The saturation field of the extended Hubbard model on the square bilayer

Spin-½ electrons move on an infinite two-dimensional lattice with sites A and B in each cell. Each cell's bonds, with the far end's cell offset in brackets, are of two types:
  α: A–A(1,0), B–B(1,0), A–A(0,1), B–B(0,1), with t = 1
  β (between the layers): A–B, with t = 2
Each site has five bonds.

  H = Σ_bonds [−t T_ij + V n_i n_j] + Σ_sites U d_i,

with T_ij = Σ_σ (c†_iσ c_jσ + h.c.), n_i = n_i↑ + n_i↓ and d_i = n_i↑ n_i↓. Here V = −0.5 and U = 12. There is n = 1 electron per site. A field adds −ω times the total Sᶻ. What is the least ω = ω_c at which the state with all spins up is a ground state?

Bounds are rounded outwards (lower ones down, upper ones up), and Lanczos's values of Δ up. Percentages come from the printed bounds.

A lower bound on ω_c. The polarized state cannot hop, and is an eigenstate of H with energy −1.25 per site. If one flipped spin changes H by Δ, a dilute gas of them wins for ω < −Δ. Apply S⁻_A − S⁻_B, summed over the cells R with phase exp(ik·R) at k = (π, π). Lanczos's recursion from this state has the diagonal elements 0, 12.5, 12, 10177/846, ≈12.000 and squared couplings 32, 42, 282/7, ≈32.962. Numbers marked ≈ are rounded from exact fractions, which the later steps use. Two vectors give Δ = 6.25 − √(39.0625 + 32) ≤ −2.1798, and further ones −2.6142, −2.7284 and −2.7546.
A larger basis has every configuration, up to translation, that H reaches in a few steps from a flip within one site. With 132 of them, the lowest Δ is about −1.170 at k = (0, 0), −1.540 at (0, π/2), −1.899 at (0, π), −1.551 at (π/3, π/3), −2.347 at (2π/3, 2π/3), −2.336 at (π, π/2) and −2.759 at (π, π). At k = (π, π) the proved bounds are:
steps | configurations | ω_c is at least
1 | 12 | 2.1798
2 | 36 | 2.6198
3 | 76 | 2.7347
4 | 132 | 2.7588
6 | 292 | 2.7645
9 | 652 | 2.7647
Going on to 804 configurations adds nothing at this precision.
The flip can also fall apart. A hole at k = (π, π) changes H by at most −3.5000, and a distant down electron at k = (0, 0) by at most 3.5000, which together prove nothing.

An upper bound. Spread the terms of one cell of H − ωSᶻ − μ Σ n_i over equivalent places in a cluster operator h, or in several (I, II, …). The whole is then a positive sum of symmetric copies of these, so if all spins up is lowest in each, it is an exact ground state. The table has the least ω for which this was proved, with each type of term's total shared equally and with the shares optimized. In equal sharing, each of several clusters counts once for every symmetric copy that it has per cell. All sites are equivalent. Sites are named by position, so B10 is site B of cell (1,0).
row | sites | bonds | equal weights | optimized | excess over 2.7647 | seconds
(a) | A00 B00; A00 A01 | 1β; 1α | 14.024 | 6.771 | 145% | 0.1
(b) | A00 B00 A01 | 1α 1β | 7.441 | 5.603 | 103% | 0.1
(c) | A00 B00 A01 B01 | 2α 2β | 5.189 | 5.189 | 88% | <0.1
(d) | A00 B00 A01 A10 | 2α 1β | 7.434 | 4.922 | 78% | 0.1
(e) | A00 B00 A01 B01 A10 | 3α 2β | 5.617 | 4.604 | 67% | 0.4
(f) | A00 A01 B01 A02 A11 | 3α 1β | 8.780 | 4.479 | 62% | 0.2
(g) | A00 B00 A01 B01 A10 B10 | 4α 3β | 5.072 | 4.346 | 57% | 0.8
(h) | A01 A10 A11 B11 A12 A21 | 4α 1β | 10.505 | 4.168 | 51% | 0.7
(i) | A00 B00 A01 B01 A10 B10 A11 | 6α 3β | 4.633 | 4.145 | 50% | 4
(j) | A01 B01 A10 A11 B11 A12 A21 | 5α 2β | 7.532 | 3.965 | 43% | 6

Row (a), with sites numbered from 1 as listed, has bonds β 12 in I and α 12 in II. At ω = 6.78 and μ = 0.718, take
  h on I = −2 T_12 + 8.667(d_1 + d_2)/2 − 0.5 n_1 n_2 − 0.834(n_1 + n_2)/2 − 4.517(Sᶻ_1 + Sᶻ_2)/2.
  h on II = −4 T_12 + 15.333(d_1 + d_2)/2 − 2 n_1 n_2 − 0.602(n_1 + n_2)/2 − 9.043(Sᶻ_1 + Sᶻ_2)/2.
All spins up has −3.5925 and −7.1235. With Sᶻ lower by ½, 1, 3/2, … the lowest levels exceed that by about 0.05, 0.002, 2.30, 4.52 on I; 0.56, 0.008, 5.08, 9.04 on II. So ω_c ≤ 6.78. The table's 6.771 has a separate certificate, not shown, with less rounded coefficients.

Row (b) has bonds α 13, β 12. At ω = 5.61 and μ = 3.499, take
  h = −4 T_13 − 2 T_12 + 17.604 d_1 − 0.923 d_2 + 7.319 d_3 − 2 n_1 n_3 − 0.5 n_1 n_2 − 6.301 n_1 + 0.962 n_2 − 1.659 n_3 − 5.607 Sᶻ_1 − 1.872 Sᶻ_2 − 3.741 Sᶻ_3.
All spins up has −15.108. The levels exceed that by about 0.01, 0.005, 0.88, 2.14, 8.91, 11.22. So ω_c ≤ 5.61. The table's 5.603 has a separate certificate.

Row (g) has bonds α 13 15 24 26, β 12 34 56. At ω = 4.35 and μ = 3.911, take
  h = −4(T_13 + T_15 + T_24 + T_26)/4 − 1.992 T_12 − 0.008(T_34 + T_56)/2 + 18.941(d_1 + d_2)/2 + 5.059(d_3 + d_4 + d_5 + d_6)/4 − 2(n_1 n_3 + n_1 n_5 + n_2 n_4 + n_2 n_6)/4 − 1.793 n_1 n_2 + 1.293(n_3 n_4 + n_5 n_6)/2 − 4.159(n_1 + n_2)/2 − 3.663(n_3 + n_4 + n_5 + n_6)/4 − 5.729(Sᶻ_1 + Sᶻ_2)/2 − 2.971(Sᶻ_3 + Sᶻ_4 + Sᶻ_5 + Sᶻ_6)/4.
All spins up has −14.672. The levels exceed that by about 0.32, 0.001, 0.41, 0.34, 0.91, 0.91, 1.49, 1.50, 3.42, 3.94, 7.84, 8.70. So ω_c ≤ 4.35. The table's 4.346 has a separate certificate.

Row (h) has bonds α 13 23 35 36, β 34. At ω = 4.17 and μ = 2.406, take
  h = −4(T_13 + T_23 + T_35 + T_36)/4 − 2 T_34 + 4.739(d_1 + d_2 + d_5 + d_6)/4 + 16.159 d_3 + 3.102 d_4 − 2(n_1 n_3 + n_2 n_3 + n_3 n_5 + n_3 n_6)/4 − 0.5 n_3 n_4 + 1.089(n_1 + n_2 + n_5 + n_6)/4 − 5.215 n_3 − 0.686 n_4 − 2.551(Sᶻ_1 + Sᶻ_2 + Sᶻ_5 + Sᶻ_6)/4 − 4.168 Sᶻ_3 − 1.621 Sᶻ_4.
All spins up has −11.482. The levels exceed that by about 0.03, 0.0009, 0.29, 0.51, 0.83, 1.04, 1.44, 1.60, 2.45, 2.57, 7.25, 8.34. So ω_c ≤ 4.17. The table's 4.168 has a separate certificate.

Row (j) is best, and equal weights reach only 4.633. Result: 2.7647 ≤ ω_c ≤ 3.965. So no larger complex can lie more than 1.2003 per flip below the best of the trial states. The upper bound comes from row (j), by a separate certificate that is not shown.